Sturmian bounds for H₁₄¹³⁺ as a 14-gon

Nuclei 1–14, each of charge 1, are fixed in order around a regular 14-gon of side 0.8 about the origin of the xy plane, with 1 on the x axis. An electron in ℝ³, at distances r₁, …, r₁₄ from them, has H = −½Δ − 1/r₁ − … − 1/r₁₄ in atomic units. We enclose its ground energy E.

Bounds are rounded outwards (lower ones down, upper ones up). Gaps come from the printed bounds.

The point group D₁₄h makes all 14 sites equivalent. The table gives the distances Rᵢⱼ, the potential of the other charges Zⱼ, and ⟨H⟩ (rounded up) in each nucleus's own 1s orbital. Distances, overlaps and matrices are shown rounded, but used unrounded.
site | to 1–14 | Σ Zⱼ/Rᵢⱼ | 1s energy
1 | 0.8 (×2), 1.56 (×2), 2.24 (×2), 2.81 (×2), 3.24 (×2), 3.51 (×2), 3.60 | 6.85 | −6.24
Site 1 gives E ≤ −6.24, and merging all 14 units of charge gives E ≥ −98.

In the inner product of −½Δ + k²/2, k/rᵢ = Σₙ Pᵢₙ/n, where Pᵢₙ projects on the n² Sturmians of shell n about site i (hydrogen orbitals, all with exponent k). So H ≥ −k²/2 exactly when K = Σ ZᵢPᵢₙ/n is at most k (Birman–Schwinger). Past shell N, replacing 1/n by 1/(N+1) raises K and gives a lower bound on E, while replacing it by 0 gives an upper bound. As Σₙ Pᵢₙ = 1, either leaves a finite matrix.

For N = 1, K ≤ 7 + ½Σ ZᵢPᵢ₁, and that sum's nonzero eigenvalues are those of Mᵢⱼ = S(Rᵢⱼ)Zⱼ, with the overlap S(R) = (1+kR)e^(−kR). For a positive v, the top one lies between the least and greatest (Mv)ᵢ/vᵢ (Collatz–Wielandt). At k = 7.6, S(0.8) = 0.016 and the rest are under 0.0005. Each row sums to 1 + 2×0.016 + …, which unrounded is at most 1.033. So K ≤ 7 + 1.033/2 ≤ 7.6, and E ≥ −28.88.
For the upper bound, K ≥ Σ ZᵢPᵢ₁. At k = 2.25, S(0.8) = 0.463, S(1.56) = 0.135, S(2.24) = 0.039, S(2.81) = 0.013, S(3.24) = 0.0057, S(3.51) = 0.0033 and S(3.60) = 0.0028. Each row sums to 1 + 2×0.463 + 2×0.135 + 2×0.039 + 2×0.013 + 2×0.0057 + 2×0.0033 + 0.0028, which unrounded is at least 2.320. So K reaches 2.320 ≥ 2.25, and E ≤ −2.53125.

For N = 2, K ≤ 14/3 + Σ Zᵢ(2Pᵢ₁/3 + Pᵢ₂/6). The ground state is positive, hence symmetric, which leaves 3 functions: the 1s, the 2s and the 2p that points away from the centroid, each summed over equivalent sites and divided by the root of their number. With w = kR, overlaps along a bond are e^(−w) times −2w²/3 (1s, 2s), 1+w−2w²/3+w³/3 (2s, 2s), 2w(1+w)/3 (1s, facing 2p), w(1+w−w²)/3 (2s, facing 2p), 1+w−w³/3 (parallel 2pσ) and 1+w+w²/3 (2pπ). At k = 5.5, let G be the Gram matrix, and d be 5.5 − 14/3 divided by 2Zᵢ/3 or Zᵢ/6. Then G ≤ diag(d) proves K ≤ k.
G | 1s | 2s | 2p | d
1s | 1.136 | −0.336 | −0.096 | 1.25
2s | −0.336 | 1.582 | 0.145 | 5
2p | −0.096 | 0.145 | 1.332 | 5
diag(d) − G has the positive pivots 0.114, 2.42 and 3.51, so E ≥ −15.125.

More shells, with k tuned, give these bounds in interval arithmetic. Only functions invariant under D₁₄h are needed, as the ground state is positive.
N | functions | tail 14/(N+1) | lower | upper | gap/(−E) | time
1 | 1 | 7 | −28.3 | −2.6 | 337% | 50 ms
2 | 3 | 14/3 | −14.9 | −3.7 | 147% | 50 ms
3 | 7 | 7/2 | −10.7 | −4.7 | 79% | 30 ms
4 | 13 | 14/5 | −8.94 | −5.69 | 43% | 30 ms
6 | 34 | 2 | −7.84 | −7.02 | 11% | 50 ms
8 | 70 | 14/9 | −7.68 | −7.49 | 2.5% | 60 ms
12 | 203 | 14/13 | −7.643 | −7.616 | 0.35% | 0.2 s
16 | 444 | 14/17 | −7.6381 | −7.6297 | 0.11% | 1.1 s
20 | 825 | 2/3 | −7.6367 | −7.6326 | 0.054% | 3.6 s
From N = 12 to 20 the gap falls like N^−3.7. The upper bound passes site 1's −6.24 by N = 6. An uncertified Ritz calculation in 638 Gaussians gives −7.6350.

A cut only misprices the weight beyond it. Here, uncertified, are the N = 20 trial state's weights ⟨Pᵢₙ⟩ in percent, the Gaussians' ⟨1/rᵢ⟩ = −∂E/∂Zᵢ, and the same derivative of the N = 2 lower bound.
site | n=1 | 2 | 3 | 4 | 5 | 6 | 7 | 8 | n>8 | ⟨1/rᵢ⟩ | at N=2
1 | 5.9 | 10.9 | 13.1 | 13.9 | 14.5 | 14.7 | 12.3 | 7.8 | 6.9 | 0.620 | 1.95
So ⟨−½Δ⟩ ≈ −7.635 + 14×0.620 ≈ 1.0.

Multiplying every length by t, at N = 20, with the nuclear repulsion U ≥ 47.96/t:
t | E | gap/(−E) | E + U at least
0.25 | [−23.8629, −23.8613] | 0.0067% | 167
0.5 | [−13.7555, −13.7534] | 0.015% | 82.1
0.75 | [−9.7762, −9.7733] | 0.030% | 54.1
1 | [−7.6367, −7.6326] | 0.054% | 40.3
1.25 | [−6.2978, −6.2922] | 0.089% | 32.0
1.5 | [−5.3795, −5.3720] | 0.14% | 26.5
2 | [−4.200, −4.186] | 0.33% | 19.7
E rises with t (Lieb–Simon), so each row's lower bound holds out to the next, starting from −98 at t = 0. That keeps E + U above hydrogen's −0.5 for all t ≤ 2.